The three lowest ¹P° levels of O⁶⁺, with the repulsion screened at κ = 4

Two electrons move in continuous space around a fixed nucleus of charge 8. In atomic units,
H = p₁²/2 + p₂²/2 − 8/r₁ − 8/r₂ + exp(−4r₁₂)/r₁₂.
The ¹P° sector has L = 1, odd parity and symmetry in the positions of 1 and 2. Its continuum starts at E∞ = −32, the 1s energy of O⁷⁺. Enclose its lowest levels E₁ ≤ E₂ ≤ E₃, relative to the binding energies Bₖ = E∞ − Eₖ, taking the bound on E₄ from a homotopy.

Bounds and the final ranges are rounded outwards (lower ends down, upper ends up), but Ritz values along the path to the nearest. Gaps, shortfalls and margins come from the printed numbers, unless stated otherwise.

The start. Dropping exp(−4r₁₂)/r₁₂ leaves the hydrogenic H(0), whose lowest ¹P° levels are at least −40.000 (1s2p), −35.556 (1s3p), −34.000 (1s4p), −33.280 (1s5p), −32.889 (1s6p), −32.654 (1s7p), −32.500 (1s8p), −32.396 (1s9p) and −32.320 (1s10p).

The homotopy. H(t) = H(0) + t × exp(−4r₁₂)/r₁₂ increases with t, so a lower bound on a level holds for all later t. Each step picks a t at which level j is still under the known bound ρ on level j + 1, and bounds level j by Temple's inequality, Eⱼ ≥ ⟨H⟩ − σ²/(ρ − ⟨H⟩), for a function of 161 terms with variance σ². It starts from H(0)'s level 5, and rounds each bound down:
t | known | ⟨H(t)⟩ | σ² | new
1 | E₅ ≥ −32.889 | −33.2563 | 1.63e-4 | E₄ ≥ −33.257
So the index falls from 5 to 4, and that level's Ritz value at t = 1 is −33.256.

The lowest Ritz values along the path, in the homotopy's space of 161 terms:
t | E₁ | E₂ | E₃ | E₄
0 | −40.000 | −35.556 | −34.000 | −33.280
0.25 | −39.883 | −35.526 | −33.988 | −33.274
0.5 | −39.772 | −35.497 | −33.976 | −33.268
0.75 | −39.665 | −35.469 | −33.965 | −33.262
1 | −39.563 | −35.442 | −33.953 | −33.256

Temple and Lehmann. Take the bound on E₄ as ρ = −33.257. No level lies between E₃ and ρ, so (H − E₃)(H + 33.257) ≥ 0. Any ψ with ⟨H⟩ < −33.257 and variance σ² then gives E₃ ≥ ⟨H⟩ − σ²/(−33.257 − ⟨H⟩). Temple's bound uses the third Rayleigh–Ritz function, and Lehmann's the function that maximizes the right-hand side, among
ψ = [w₂P(Ω) + w₁P(Ω − 2)] exp(−8r₁ − 1.3r₂) + w₂P(Ω − 2) exp(−12r₁ − 12r₂) + (1 ↔ 2),
where wⱼ = xⱼ + iyⱼ, and each P(n) is any polynomial of degree n in r₁, r₂, r₁₂ (absent for n < 0). The table gives the Ritz upper bound, that function's variance, the two lower bounds, and the gap from Lehmann to Ritz.
Ω | terms | Ritz | σ² | Temple | Lehmann | gap/B₃ | seconds
1 | 4 | −3.2 | 357 | – | – | – | 0.02
2 | 12 | −33.62 | 0.687 | −35.6 | −33.99 | 0.19 | 0.07
3 | 28 | −33.83 | 1.45 | −36.4 | −33.98 | 0.077 | 0.1
4 | 55 | −33.928 | 0.845 | −35.2 | −33.961 | 0.017 | 0.3
5 | 96 | −33.9503 | 0.168 | −34.20 | −33.9584 | 0.0041 | 0.7
6 | 154 | −33.9532 | 0.0171 | −33.978 | −33.9548 | 8.2e-4 | 2
Up to Ω = 1 the Ritz value exceeds −33.257, so no lower bound is given. Interval arithmetic certifies −33.9548 ≤ E₃ ≤ −33.9532, and the upper bound gives the scale B₃ ≈ 1.953.

A certificate of 10 terms:
ψ = (1 − 1.58r₂ + 0.392r₂² + 0.0565r₂³) w₂ exp(−8r₁ − 1.3r₂) + (0.00775 − 0.02r₂ + 0.0157r₁₂) w₁ exp(−8r₁ − 1.3r₂) + (1.09r₂ + 2.19r₁ + 1.57r₁₂) w₂ exp(−12r₁ − 12r₂) + (1 ↔ 2)
has ⟨H⟩ ≈ −33.6040 and σ² ≈ 0.1293. Subtracting 0.1293/0.347 gives E₃ ≥ −33.977, which is 0.012 B₃ short of the upper bound. Refitting without each term in turn, with unrounded coefficients, multiplies the shortfall by 2.8, 2.0, 1.2, 1.1, 1.0, 1.0, 1.0, 1.0, 1.1, 1.1.

Where the slack in E₃ is. By quadrature, each range of the larger distance holds these shares of the Ritz function's probability and variance:
max(r₁, r₂) | probability at Ω = 5 | σ² at Ω = 2 | σ² at Ω = 5
below 0.06 | < 0.1% | 4.2% | 30.0%
0.06 to 0.4 | 2.1% | 66.0% | 49.0%
0.4 to 3 | 44.2% | 24.4% | 16.4%
3 to 7 | 53.6% | 4.7% | 3.6%
above 7 | 0.1% | 0.7% | 1.0%

Level 2. The lower bound on E₃, rounded down, now serves as ρ = −33.96, with
ψ = [w₂P(Ω) + w₁P(Ω − 2)] exp(−8r₁ − 3.9r₂) + w₂P(Ω − 2) exp(−12r₁ − 12r₂) + (1 ↔ 2).
Ω | terms | Ritz | σ² | Temple | Lehmann | gap/B₂ | seconds
1 | 4 | −33.2 | 32.6 | – | – | – | 0.02
2 | 12 | −35.233 | 6.32 | −40.2 | −36.14 | 0.26 | 0.09
3 | 28 | −35.419 | 1.18 | −36.23 | −35.480 | 0.018 | 0.2
4 | 55 | −35.4401 | 0.137 | −35.533 | −35.4450 | 0.0014 | 0.3
5 | 96 | −35.44177 | 0.0115 | −35.4496 | −35.44217 | 1.2e-4 | 0.7
6 | 154 | −35.441875 | 6.85e-4 | −35.44234 | −35.441906 | 9.0e-6 | 2
Up to Ω = 1 the Ritz value exceeds −33.96, so no lower bound is given. At Ω = 2, by the unrounded values, Lehmann gives up about 0.086 in ⟨H⟩ to cut σ² from 6.32 to 1.17. So −35.441906 ≤ E₂ ≤ −35.441875, and the upper bound gives the scale B₂ ≈ 3.442.

A certificate of 9 terms:
ψ = (1 − 0.45r₂ + 0.36r₁₂ + 0.73r₂² − 0.41r₁₂² − 2.4r₂³ − 0.46r₂²r₁₂ + 0.43r₂r₁₂²) w₂ exp(−8r₁ − 3.9r₂) + (−0.045) w₂ exp(−12r₁ − 12r₂) + (1 ↔ 2)
has ⟨H⟩ ≈ −35.3723 and σ² ≈ 0.2003. Subtracting 0.2003/1.4123 gives E₂ ≥ −35.515, which is 0.021 B₂ short of the upper bound. Refitted without each term in turn, the shortfall grows by factors of 26, 1.4, 3.8, 1.2, 2.3, 6.9, 1.1, 1.4, 1.0.

What mattered for E₂. With the space at Ω = 5 restricted in one way at a time, the unrounded bounds lie this far from the unrounded Ritz value at Ω = 6, in units of B₂:
restriction | terms | Ritz above | Lehmann below
full space | 96 | 2.8e-5 | 8.4e-5
without exp(−12r₁ − 12r₂) | 76 | 9.7e-5 | 4.6e-4
no r₁₂ in P | 41 | 4.1e-4 | 0.037
even powers of r₁₂ in P | 60 | 1.5e-4 | 0.029
P linear in r₁₂ | 68 | 5.3e-5 | 0.0061
P quadratic in r₁₂ | 84 | 3.0e-5 | 6.2e-4
only the factor w₂ | 76 | 3.7e-5 | 9.6e-5

Level 1. The lower bound on E₂, rounded down, now serves as ρ = −35.45, with
ψ = [w₂P(Ω) + w₁P(Ω − 2)] exp(−8r₁ − 5.9r₂) + w₂P(Ω − 2) exp(−12r₁ − 12r₂) + (1 ↔ 2).
Ω | terms | Ritz | σ² | Temple | Lehmann | gap/B₁ | seconds
0 | 1 | −37.131 | 60.29 | −73 | −73 | 4.7 | 0.02
1 | 4 | −39.285 | 9.00 | −41.7 | −40.21 | 0.12 | 0.03
2 | 12 | −39.542 | 1.667 | −39.95 | −39.592 | 0.0066 | 0.1
3 | 28 | −39.5622 | 0.146 | −39.598 | −39.5657 | 4.6e-4 | 0.2
4 | 55 | −39.563279 | 0.00792 | −39.5653 | −39.56357 | 3.8e-5 | 0.5
5 | 96 | −39.563317 | 4.87e-4 | −39.56344 | −39.563351 | 4.5e-6 | 0.9
6 | 154 | −39.5633185 | 3.47e-5 | −39.5633270 | −39.5633224 | 5.2e-7 | 2
At Ω = 2, by the unrounded values, Lehmann gives up about 0.038 in ⟨H⟩ to cut σ² from 1.667 to 0.354. So −39.5633224 ≤ E₁ ≤ −39.5633185, and the upper bound gives the scale B₁ ≈ 7.563.

A certificate of 8 terms:
ψ = (1 + 3.7r₂ + 0.7r₁₂ + 0.079r₁r₁₂ − 0.53r₁₂² + 6.1r₂³) w₂ exp(−8r₁ − 5.9r₂) + (0.26 + 1.1r₁) w₂ exp(−12r₁ − 12r₂) + (1 ↔ 2)
has ⟨H⟩ ≈ −39.5583 and σ² ≈ 0.137. Subtracting 0.137/4.1083 gives E₁ ≥ −39.592, which is 0.0038 B₁ short of the upper bound. Refitted without each term in turn, the shortfall grows by factors of 15, 14, 6.6, 1.0, 2.5, 12, 1.5, 1.4.

Uncertified moments of three trial functions for E₁, where a cusp is the mean logarithmic slope of ψ at contact:
function | Ritz, Ω = 2 | Lehmann, Ω = 2 | Ritz, Ω = 6
⟨r₁⟩ = ⟨r₂⟩ | 0.4162 | 0.3976 | 0.4255
⟨r₁₂⟩ | 0.6598 | 0.6225 | 0.6786
⟨1/r₁₂⟩ | 1.959 | 2.070 | 1.929
cusp in r₁ (Kato's value: −8) | −8.044 | −8.001 | −8.000

What the starting level buys:
start at t = 0 | steps in t | E₄ ≥ | margin over E₃'s upper bound, in B₃
E₄ ≥ −33.28 | none | −33.28 | 0.34
E₅ ≥ −32.889 | 1 | −33.257 | 0.36
E₆ ≥ −32.654 | 1, 1 | −33.257 | 0.36
E₇ ≥ −32.5 | 1, 1, 1 | −33.257 | 0.36
E₈ ≥ −32.396 | 1, 1, 1, 1 | −33.257 | 0.36
E₉ ≥ −32.32 | 1, 1, 1, 1, 1 | −33.257 | 0.36

What follows. One unit of energy is about 27.211 eV, and the approximate values come from the lower ends. The last 2 columns show how far each lower bound falls short of the best upper one, divided by that level's scale.
k | Bₖ | ≈ Bₖ in eV | H(0) | Lehmann
1 | 7.5633185 to 7.5633224 | 206 | 0.058 | 5.2e-7
2 | 3.441875 to 3.441906 | 93.7 | 0.033 | 9.0e-6
3 | 1.9532 to 1.9548 | 53.1 | 0.024 | 8.2e-4
The fourth ¹P° level is bound by at most 1.3.